Grand potential of free fermions on the stacked triangular lattice with two types of bond at T = 1/2

The infinite stacked triangular lattice has a site at each integer (r₁,r₂,r₃). Sites that differ by (1,0,0), (0,1,0) or (0,0,1) share a bond of type 1, and those that differ by (1,−1,0) share a bond of type 2. Spinless fermions hop with the one-particle matrix h, whose elements are −2 on type 1 and −1 on type 2, with site energies 1 measured from the chemical potential. With Boltzmann's constant 1, bound W = 1/2 − T ln 2 − Ω, where Ω is the grand potential per site.

Bounds are rounded outwards (lower ones down, upper ones up), and the gaps between them come from the printed numbers.

Over h's eigenvalues ε, Ω = ⟨ε⟩/2 − T⟨ln 2cosh(ε/2T)⟩. So W is the mean of g(x) = (1/2) ln cosh(√x) over the spectrum of x = h². As a sum of T ln(1 + x/ν²) over Matsubara frequencies ν, g has derivatives of alternating sign. The largest absolute row sum of h is 15, so x ≤ 225.

Summing the squares in a row of hᵏ gives the diagonal of h²ᵏ.
h²: 6×2² + 3×1² = 27; h⁴: 27² + 10×8² + 2×6² + 16×4² + 2×1² = 1699; h⁶: 2×138² + 4×126² + 2×54² + 4×48² + 4×36² + 31² + 28×24² + 2×21² + 4×18² + 14×12² + 6×8² + 8×6² + 2×1² = 143781.

For k = 0, 1, …, the moments mₖ = ⟨xᵏ⟩ begin 1, 27, 1699, 143781, 14292531, 1577201377, 187552804429, 23600720344683. The means of (225 − x)xᵏ begin 198, 4376, 238494, 18058194, 1638618098, 167317505396.

A Gauss, Radau or Lobatto rule replaces the spectrum by a few weighted nodes with the same moments up to order K, fixing none, one or both ends of x's range as nodes. The others are the roots of a polynomial that is orthogonal under the weight which vanishes at those ends. The rule integrates a Hermite interpolant of g, whose remainder has one sign, so rules with a node at 0 give lower bounds and the others upper bounds.
K = 1: Lobatto gives (22/25) g(0) + (3/25) g(225), so W ≥ 0.858.
   Gauss gives g(27), so W ≤ 2.252.
K = 2: Radau gives (970/1699) g(0) + (729/1699) g(1699/27), so W ≥ 1.553.
   Radau gives 0.9759 g(2188/99) + 0.02414 g(225) ≈ 1.956 + 0.173, so W ≤ 2.129.
K = 3: Lobatto gives 0.52314 g(0) + 0.47093 g(54.50) + 0.0059300 g(225) ≈ 0 + 1.575 + 0.042, so W ≥ 1.617.
   Gauss, from the roots of 485x² − 48954x + 497743, gives 0.8009 g(11.47) + 0.1991 g(89.46) ≈ 1.079 + 0.873, so W ≤ 1.952.
K = 4: Radau, from the roots of x² − 142.25656x + 3626.4038, gives 0.4094 g(0) + 0.493616 g(33.2756) + 0.09703 g(109.0) ≈ 0 + 1.2526 + 0.4729, so W ≥ 1.725.
   Radau, from the roots of x² − 90.19x + 788.8, gives 0.7599 g(9.814) + 0.2384 g(80.38) + 0.001692 g(225) ≈ 0.928 + 0.986 + 0.012, so W ≤ 1.926.

Gaps are relative to the last row's midpoint, W ≈ 1.82, and some odd K are skipped.
K | W ≥ | W ≤ | gap/W
5 | 1.745 | 1.880 | 7.4%
6 | 1.779 | 1.870 | 5.0%
7 | 1.786 | 1.851 | 3.6%
8 | 1.802 | 1.847 | 2.5%
10 | 1.812 | 1.835 | 1.3%
12 | 1.817 | 1.830 | 0.71%
14 | 1.8199 | 1.8265 | 0.36%
These rules and 14 exact moments took 0.1 s. The high-temperature series begins 27/4 − 1699/24 + 47927/30 − 26997003/560 ≈ −46675, with growing terms. At K = 8, knowing only x ≤ 450 gives W ≤ 1.849, and having no ceiling W ≤ 1.851, which multiply the gap by 1.0 and 1.1.

The derivatives of ½√x tanh(√x/2T) and of √x alternate too. At K = 14, the first gives the energy −1.626 ≤ ⟨H − μN⟩ ≤ −1.599 per site, hence for the entropy s = (⟨H − μN⟩ − Ω)/T, 0.080 ≤ s ≤ 0.149. The second gives −1.659 ≤ Ω ≤ −1.606 at T = 0.